Raising a 2-RDM bound without knowing the answer: the valence electrons of BeS⁺ at 2.95 Å

BeS⁺, with its nuclei 2.95 Å apart along z. We keep 7 electrons in 8 delocalized ROHF/cc-pVTZ orbitals of the doublet, named by their main parts, and freeze the other 12. Filled in the mean field: 1 = s(S), 2 = px(S), 3 = σ(Be–S). Half filled: 4 = py(S). Empty: 5 = sp(Be) + σ*(Be–S), 6 = py(Be), 7 = px(Be), 8 = sp(Be) − σ*(Be–S).

H = Σ h_pq E_pq + ½ Σ (pq|rs)(E_pq E_rs − δ_qr E_ps), where E_pq = a_p†a_q + b_p†b_q, and a and b annihilate up and down electrons. Our bounds are for this finite model, defined by these rounded integrals, with h_pq = h_qp, (pq|rs) = (qp|rs) = (rs|pq) and all others zero. Repulsion integrals under 10 were replaced by their mean field. All energies are in millihartree.
h11 = −3468, h22 = −2902, h33 = −2299, h44 = −2929, h55 = −2105, h66 = −1530, h77 = −1536, h88 = −1903, h13 = 74, h15 = 91, h18 = −135, h27 = 101, h35 = 546, h38 = −151, h46 = 76, h58 = 505
(11|11) = 525, (11|22) = 480, (11|33) = 307, (11|44) = 486, (11|55) = 293, (11|66) = 172, (11|77) = 173, (11|88) = 263, (22|22) = 478, (22|33) = 283, (22|44) = 431, (22|55) = 267, (22|66) = 167, (22|77) = 170, (22|88) = 244, (33|33) = 322, (33|44) = 284, (33|55) = 283, (33|66) = 284, (33|77) = 284, (33|88) = 311, (44|44) = 494, (44|55) = 269, (44|66) = 168, (44|77) = 167, (44|88) = 245, (55|55) = 297, (55|66) = 271, (55|77) = 271, (55|88) = 290, (66|66) = 365, (66|77) = 325, (66|88) = 302, (77|77) = 364, (77|88) = 302, (88|88) = 330
(12|12) = 105, (13|13) = 46, (14|14) = 106, (15|15) = 46, (18|18) = 26, (23|23) = 12, (24|24) = 26, (25|25) = 12, (34|34) = 12, (35|35) = 90, (36|36) = 43, (37|37) = 42, (38|38) = 60, (45|45) = 12, (56|56) = 35, (57|57) = 35, (58|58) = 76, (67|67) = 19, (68|68) = 17, (78|78) = 17
(11|13) = −26, (11|15) = −11, (11|18) = 31, (11|27) = −26, (11|35) = −129, (11|38) = 47, (11|46) = −21, (11|58) = −112, (22|13) = −23, (22|15) = −10, (22|18) = 27, (22|27) = −26, (22|35) = −109, (22|38) = 37, (22|46) = −17, (22|58) = −95, (33|13) = 18, (33|15) = −16, (33|35) = −16, (33|38) = −31, (33|58) = −26, (44|13) = −24, (44|15) = −10, (44|18) = 28, (44|27) = −22, (44|35) = −112, (44|38) = 38, (44|46) = −22, (44|58) = −97, (55|18) = 12, (55|38) = 14, (66|13) = 29, (66|15) = −13, (66|27) = 11, (66|35) = 72, (66|38) = −46, (66|46) = 10, (66|58) = 42, (77|13) = 28, (77|15) = −13, (77|27) = 13, (77|35) = 72, (77|38) = −46, (77|58) = 41, (88|13) = 25, (88|15) = −20, (88|18) = 10, (88|35) = 19, (88|38) = −34, (88|58) = 10
(12|37) = 10, (13|15) = −43, (13|18) = 24, (13|35) = 17, (13|38) = −23, (13|58) = 11, (14|34) = −10, (14|36) = 10, (15|18) = −31, (15|38) = 10, (23|25) = −11, (27|35) = 13, (27|58) = 10, (34|45) = −11, (35|38) = −27, (35|46) = 10, (35|58) = 73, (36|56) = 34, (36|68) = −11, (37|57) = 34, (37|78) = −11

We want a good lower bound on the energy E of the lowest doublet, and will compare with a trial state only at the end. The variational 2-RDM (two-electron reduced density matrix) lower bound, or bootstrap, is a semidefinite program. Its unknowns are the one- and two-body moments (expectation values), and it minimizes ⟨H⟩ under conditions that the true state meets. The moments that it finds, the minimizer, need not be those of any state. They can be taken real, and averaged over spin rotations and the changes of orbitals' signs that leave H unchanged. For an open shell, averaging over rotations makes the program smaller but the bound weaker. We start with the sum rules ⟨N⟩ = 7, ⟨E_pq N⟩ = 7⟨E_pq⟩ and ⟨S²⟩ = ¾, and with ⟨O†O⟩ ≥ 0 for every O that removes two electrons (the P condition), adds two (Q) or moves one (G). At each step we try further conditions, going on to larger ones, up to a limit, if none gains much. We shortlist them by their results, and from that list keep the cheapest that gains at least half as much as the best.

For orbital 1, say, α1 = a1†a1, β1 = b1†b1, α1′ = 1 − α1, n1 = E11, m1 = 2 − n1, q1 = n1 − 1, S1 is its spin, and s1 projects on single occupation. Numbers are computed in floating point unless they are called proved. Proved bounds are rounded outwards. Unproved energies and gains can be off by 1 in their last digit, as we round them so that they add up. Working uses the printed numbers, an expectation value given without working uses the unrounded moments, and a 0 may be a small number rounded.

Step 1. P, Q and G give −12816.502. We show a few of the moments, rounded, in units of 10⁻⁴.
moment | meaning | minimizer
m3 | holes in σ(Be–S) | 2913
n8 | electrons in orbital 8 | 1158
q2 | excess electrons in px(S) | 814
m3q5 | holes in σ(Be–S) times excess electrons in orbital 5 | 1655
m3n8 | holes in σ(Be–S) times electrons in orbital 8 | 1508
q2q5 | excess electrons in px(S) times excess electrons in orbital 5 | −918
S4·S5 | spin correlation of py(S) and orbital 5 | −2642
S2·S5 | spin correlation of px(S) and orbital 5 | −2442
S2·S4 | spin correlation of px(S) and py(S) | 2187
E83 | an electron from σ(Be–S) to orbital 8 | 2011
E85 | an electron from orbital 5 to orbital 8 | −1986
E53 | an electron from σ(Be–S) to orbital 5 | −1976

Erdahl's T1 condition is ⟨O†O + OO†⟩ ≥ 0 for any sum O of products of three annihilators. The three-body terms cancel. T2 is like T1, but for products of a creator followed by two annihilators. The negative eigenvalues of the whole T1 matrix, over spin orbitals, add up to −4297 in those units, with most weight on products of the orbitals 358 (12%), 245 (6%), 445 (5%) and 338 (5%). Those of T2 add up to −17133, led by 3†34 (7%), 3†35 (6%), 3†23 (6%) and 8†58 (3%).

To find the numbered tests, we scan thousands of simple inequalities at the minimizer, and pick a few that it breaks, favouring short ones with a large estimated gain.

(1) Let T = S3 + S8, the spin of σ(Be–S) and orbital 8, and R = S − T. They must couple to spin ½, so T·S = ½(S² + T² − R²) is 0 if T² = 0, and otherwise has these ranges: T² = ¾, −¼ to ¾; T² = 2, −½ to 1. So T² + 3 T·S ≥ 0.
⟨T²⟩ = ⟨¾ s3 + ¾ s8 + 2 S3·S8⟩ = ¾(1663) + ¾(822) + 2(−308) ≈ 1248
⟨T·R⟩ = ⟨S1·S3 + S2·S3 + S3·S4 + S3·S5 + S3·S6 + S3·S7 + S1·S8 + S2·S8 + S4·S8 + S5·S8 + S6·S8 + S7·S8⟩ = 3 + (−986) + (−1151) + (−78) + (−13) + (−10) + (−9) + (−256) + (−198) + (−251) + 2 + (−2) = −2949
With T·S = T² + T·R, ⟨T² + 3 T·S⟩ = ⟨4 T² + 3 T·R⟩ = 4(1248) + 3(−2949) = −3855, which is impossible.

(2) While σ(Be–S) holds one electron, the other orbitals have spin 0 or 1, to make ½ in all. Then S3·S = ½(S² + S3² − (S − S3)²) is ¾ or −¼. So S3·S ≥ −¼ s3.
⟨S3·S⟩ = ⟨¾ s3 + S1·S3 + S2·S3 + S3·S4 + S3·S5 + S3·S6 + S3·S7 + S3·S8⟩ = ¾(1663) + 3 + (−986) + (−1151) + (−78) + (−13) + (−10) + (−308) ≈ −1296
⟨¼ s3 + S3·S⟩ = ¼(1663) + (−1296) ≈ −880, which is impossible.

(3) The spin of σ(Be–S) can't pair fully with px(S) and py(S) at once. They have spin j ≤ 1, and its product with a spin ½ is at least −(j + 1)/2. So S3·(S2 + S4) ≥ −s3.
⟨s3 + S2·S3 + S3·S4⟩ = 1663 + (−986) + (−1151) = −474, which is impossible.

T2′ extends T2 by letting each of its two squares add its own single annihilators, on any of the same orbitals, to O. Braces limit O to some orbitals. Three sets in braces give the orbitals for each of O's three factors. We can ask that a few orbitals have a positive reduced density matrix, with only the electron numbers and spins that the other orbitals can complete. Its higher moments are new unknowns, shared with any other condition on those orbitals. Occupation probabilities are only the diagonal of a density matrix: each pattern of up and down electrons on the orbitals gets a nonnegative probability. Three-positivity is ⟨O†O⟩ ≥ 0 for every O with terms of degree one and three, with the three-body moments as new unknowns.
A condition's cost is its number of Lagrange multipliers: one for an equation or inequality, and r(r + 1)/2 for each spin block with r rows, which makes 6304 for P, Q and G. Its least eigenvalue is that of its matrix at the current minimizer, in the moments' units, with a row for each distinct product of operators. Its gain is the rise in the bound when we add it and solve again. A density matrix has a row for each allowed state. Higher moments are chosen to make the least eigenvalue as large as possible, even where kept conditions share them.
To search for good orbitals for a type of condition, we estimate the gains of many choices, solve with up to three of the most promising, and list the best. Other candidates may just take the orbitals of a numbered test. In all we solve with 17 conditions, and list 11.
condition | cost | least eigenvalue | gain
(1) alone | 1 | – | 1.886
(2) alone | 1 | – | 1.109
(2) for every choice of orbitals | 8 | – | 1.937
(1) for every choice of orbitals | 28 | – | 2.335
occupation probabilities of {3,4,8} | 36 | −2.1 | 0.021
(3) for every choice of orbitals | 168 | – | 0.695
T2′ on {3,5,8}†{5}{3,8} | 192 | −96 | 0.793
T1 on {3,5,6,8} | 220 | −210 | 1.420
T2 on {3,5,8}†{3,5}{3,8} | 276 | −134 | 1.294
density matrix of {1,3,5,8} | 944 | −4.8 | 4.859
three-positivity on {3,5,8} | 1094 | −153 | 3.077
We keep the density matrix of {1,3,5,8}, and the bound rises to −12811.643.

Step 2. The unit is now 10⁻³. From here on we mostly pick moments that have changed a lot, or that a test below depends on.
moment | meaning | last minimizer | minimizer
m3 | holes in σ(Be–S) | 291 | 278
q5 | excess electrons in orbital 5 | −14 | −53
S2·S7 | spin correlation of px(S) and px(Be) | −9 | −20
S4·S6 | spin correlation of py(S) and py(Be) | −13 | −24
E53 | an electron from σ(Be–S) to orbital 5 | −198 | −213

The negative eigenvalues of T1 add up to −352, led by 246 (8%), 245 (7%), 247 (7%) and 356 (5%). Those of T2 add up to −1369, led by 3†34 (7%), 3†35 (7%), 3†23 (6%) and 6†46 (4%).

(4) Let T = S3 + S7, the spin of σ(Be–S) and px(Be), and R = S − T. They must couple to spin ½, so T·S = ½(S² + T² − R²) is 0 if T² = 0, and otherwise has these ranges: T² = ¾, −¼ to ¾; T² = 2, −½ to 1. So T² + 3 T·S ≥ 0.
⟨T²⟩ = ⟨¾ s3 + ¾ s7 + 2 S3·S7⟩ = ¾(152) + ¾(13) + 2(0) ≈ 124
⟨T·R⟩ = ⟨S1·S3 + S2·S3 + S3·S4 + S3·S5 + S3·S6 + S3·S8 + S1·S7 + S2·S7 + S4·S7 + S5·S7 + S6·S7 + S7·S8⟩ = 0 + (−92) + (−102) + (−13) + 0 + (−24) + 0 + (−20) + (−3) + (−1) + 0 + 0 = −255
With T·S = T² + T·R, ⟨T² + 3 T·S⟩ = ⟨4 T² + 3 T·R⟩ = 4(124) + 3(−255) = −269, which is impossible.

(5) W = 3 S3·S4 + 2 S2·S3 vanishes unless σ(Be–S) has an unpaired electron. If only orbital 4 has one too, W ≥ −9/4, and if only 2 has, W ≥ −3/2. If both have, W is 5/4 in the quartet and −5/4 ± ½√7 in the doublets. So, rounding down, W ≥ −(21/8) s3.
⟨(21/8) s3 + 3 S3·S4 + 2 S2·S3⟩ = (21/8)(152) + 3(−102) + 2(−92) = −91, which is impossible.

(6) The spin of py(S) can couple to py(Be) only while that holds one electron, and S4·S6 is −¾ in a singlet and ¼ in a triplet. So S4·S6 ≥ −¾ s6.
⟨¾ s6 + S4·S6⟩ = ¾(18) + (−24) = −10.5, which is impossible.

We solve with 15 conditions, and list 11.
condition | cost | least eigenvalue | gain
(5) alone | 1 | – | 0.288
(6) alone | 1 | – | 0.061
(4) for every choice of orbitals | 28 | – | 1.842
(6) for every choice of orbitals | 56 | – | 0.121
density matrix of {2,3,4} | 105 | −1.3 | 0.427
T2 on {6,7}†{2,4}{6,7} | 172 | −8.6 | 0.444
T2′ on {6,7}†{2,4}{6,7} | 336 | −8.6 | 0.444
T1 on {2,3,4,5,8} | 875 | −10 | 0.491
density matrix of {2,3,4,5} | 944 | −0.74 | 3.414
three-positivity on {2,4,7} | 1094 | −9.3 | 0.354
three-positivity on {3,5,8} | 1094 | 0.10 | 0.000
The last addition has cut the gain of three-positivity on {3,5,8} from 3.077 to 0.000. We keep (4) for every choice of orbitals, and the bound rises to −12809.801.

Step 3. The unit is now 10⁻⁴.
moment | meaning | last minimizer | minimizer
n7 | electrons in px(Be) | 373 | 351
S2·S3 | spin correlation of px(S) and σ(Be–S) | −918 | −603
S4·S5 | spin correlation of py(S) and orbital 5 | −2644 | −3531
E72 | an electron from px(S) to px(Be) | −16 | 8
E72E46 | electrons from px(S) to px(Be) and from py(Be) to py(S) | 425 | 540

The negative eigenvalues of T1 add up to −3580, led by 245 (10%), 445 (8%), 246 (7%) and 247 (6%). Those of T2 add up to −13299, led by 5†45 (7%), 5†25 (4%), 3†34 (4%) and 3†35 (4%).

(7) This tests the amplitude for moving two electrons from px(S) and py(Be) to py(S) and px(Be) with the T2 operators u = b6†b2a6, v = b6†a4b7 and w = a7†a4a6, writing (u,v) for ⟨u†v + vu†⟩.
(u,u) = ⟨β2α6β6′ + β2′α6′β6⟩ = ⟨β6 + β2α6 − β2β6 − α6β6⟩ = 217 + 135 − 151 − 129 = 72
(v,v) = ⟨α4β6′β7 + α4′β6β7′⟩ = ⟨β6 − α4β6 + α4β7 − β6β7⟩ = 217 − 145 + 127 − 1 = 198
(w,w) = ⟨α4α6α7′ + α4′α6′α7⟩ = ⟨α7 + α4α6 − α4α7 − α6α7⟩ = 176 + 5 − 132 − 1 = 48
(u,v) = ⟨−a4†b7†b2a6⟩ = −130
(u,w) = ⟨a7†b2†b6a4⟩ = 22
(v,w) = ⟨a7†b7†b6a6⟩ = 118
For O = u + v − w, (O,O) = 72 + 198 + 48 + 2(−130) − 2(22) − 2(118) = −222, which is impossible.

(8) X = α2 + α7 − β7 takes integer values, so X(X − 1) ≥ 0.
⟨½X(X − 1)⟩ = ⟨β7 + α2α7 − α2β7 − α7β7⟩ = 176 + 2 − 94 − 109 = −25, which is impossible.

We solve with 10 conditions, and list 7.
condition | cost | least eigenvalue | gain
(8) alone | 1 | – | 0.020
(7) alone | 1 | – | 0.147
(7) with any coefficients | 6 | −74 | 0.176
density matrix of {2,7} | 15 | −8.7 | 0.115
T2′ on {6,7}†{2,4,6}{2,4,7} | 744 | −78 | 0.388
T1 on {3,4,5,6,8} | 875 | −219 | 0.684
density matrix of {2,3,4,5} | 944 | −7.5 | 2.910
We keep the density matrix of {2,3,4,5}, and the bound rises to −12806.891.

Step 4.
moment | meaning | last minimizer | minimizer
n6 | electrons in py(Be) | 434 | 223
q5 | excess electrons in orbital 5 | −723 | 578
S2·S5 | spin correlation of px(S) and orbital 5 | −2278 | −3297
E53 | an electron from σ(Be–S) to orbital 5 | −1948 | −3019
E64n6 | an electron from py(S) to py(Be), times electrons in py(Be) | −81 | −35

The negative eigenvalues of T1 add up to −939, led by 246 (12%), 247 (11%), 227 (5%) and 446 (5%). Those of T2 add up to −3516, led by 6†46 (7%), 7†27 (6%), 7†46 (3%) and 6†56 (3%).

(9) This tests the amplitude for moving an electron from py(S) to py(Be) with the T2 operators u = b6†a4a6 and v = b4†a4a6.
(u,u) = ⟨α4α6β6′ + α4′α6′β6⟩ = ⟨β6 + α4α6 − α4β6 − α6β6⟩ = 112 + 4 − 82 − 62 = −28, which is already impossible
(v,v) = ⟨α4β4′α6 + α4′β4α6′⟩ = ⟨β4 − α4β4 + α4α6 − β4α6⟩ = 5183 − 429 + 4 − 82 = 4676
(u,v) = ⟨b6†b4 − b6†b4α4 − b6†b4α6⟩ = −72 − 113 − (−17) = −168
For O = 20u + v, (O,O) = 400(−28) + 4676 + 40(−168) = −13244, which is impossible.

(10) X = β1′ + α4 + α6 − α1′ − β6 takes integer values, so X(X − 1) ≥ 0.
⟨½X(X − 1)⟩ = ⟨α1′ + β6 − α1′β1′ − α1′α4 + β1′α4 − α1′α6 + β1′α6 + α1′β6 − β1′β6 + α4α6 − α4β6 − α6β6⟩ = 29 + 112 − 16 − 26 + 22 − 8 + 7 + 7 − 8 + 4 − 82 − 62 = −21, which is impossible.

Doublet or quartet limits O to that spin.
We solve with 22 conditions, and list 12. From a long list like this one we also drop some at random, but never the best of all.
condition | cost | least eigenvalue | gain
(10) alone | 1 | – | 0.041
density matrix of {4,6} | 15 | −8.7 | 0.077
density matrix of {4,6,7} | 105 | −2.2 | 0.137
(10) for every choice of orbitals | 168 | – | 0.044
T2 on {6,7}†{2,4,6}{2,4,7} | 484 | −39 | 0.171
T1 on {3,4,5,6,8} | 875 | −45 | 0.036
three-positivity on {4,6,7} | 1094 | −17 | 0.128
T1 on {1,2,3,4,6,7} | 2695 | −75 | 0.223
T2′ on {2,4,6,7} | 2928 | −64 | 0.267
three-positivity on {2,4,6,7} | 5732 | −50 | 0.469
quartet T2 on {2,4,6,7}†{1,3,4,5,6,7,8}{2,3,4,5,6,7,8} | 6328 | −46 | 0.337
all of T1 | 15792 | −85 | 0.534
We keep T2′ on {2,4,6,7}, and the bound rises to −12806.624.

We stop here, as the conditions' gains have become small next to their total so far.

How much is still missing? The bound has risen by 9.878, while the sum of T2's negative eigenvalues, in units of 10⁻³, has gone from −1713 to −242. But that sum can't see what T2 itself misses, so a small one doesn't mean a small gap. To know, we need an upper bound.
A configuration lists the number of electrons in each orbital. The upper bound comes from a trial state, here the lowest doublet eigenvector, at −12802.025. Its main configurations, with their weights rounded down, are 21211000 70.2%, 21112000 22.6%, 21111001 4.2%, 21210001 1.5%, 21012001 0.39%, 21011002 0.09%. So the gap was 14.477 and is now 4.599, with 68% of it closed.

These four additions cost 4844. Leaving out each addition in turn would lose 3.432, 0.943, 2.693 and 0.267. For comparison, P, Q and G would leave 9.527 with all of T1 at a cost of 15792, or 0.658 with all of T2′ at a cost of 164856.

For the member of the multiplet with Sz = S, which S₊ annihilates, instead of the average over rotations, P, Q and G alone would cost 18200 and leave an energy gap of 6.851.

For the conditions that we kept, the Lagrange multipliers write H as a constant plus terms with nonnegative expectation values (a sum-of-squares certificate, too long to print). Rounding them and the trial state, checking in exact arithmetic and rounding the result outwards proves −12806.624 ≤ E ≤ −12802.024.
Evaluating the certificate in the trial state shows where the remaining gap is, rounded so as to add up: 0.584 in P, 0.362 in Q, 2.096 in G, 0.703 in the density matrix of {1,3,5,8}, 0.081 in (4) for every choice of orbitals, 0.716 in the density matrix of {2,3,4,5} and 0.057 in T2′ on {2,4,6,7}.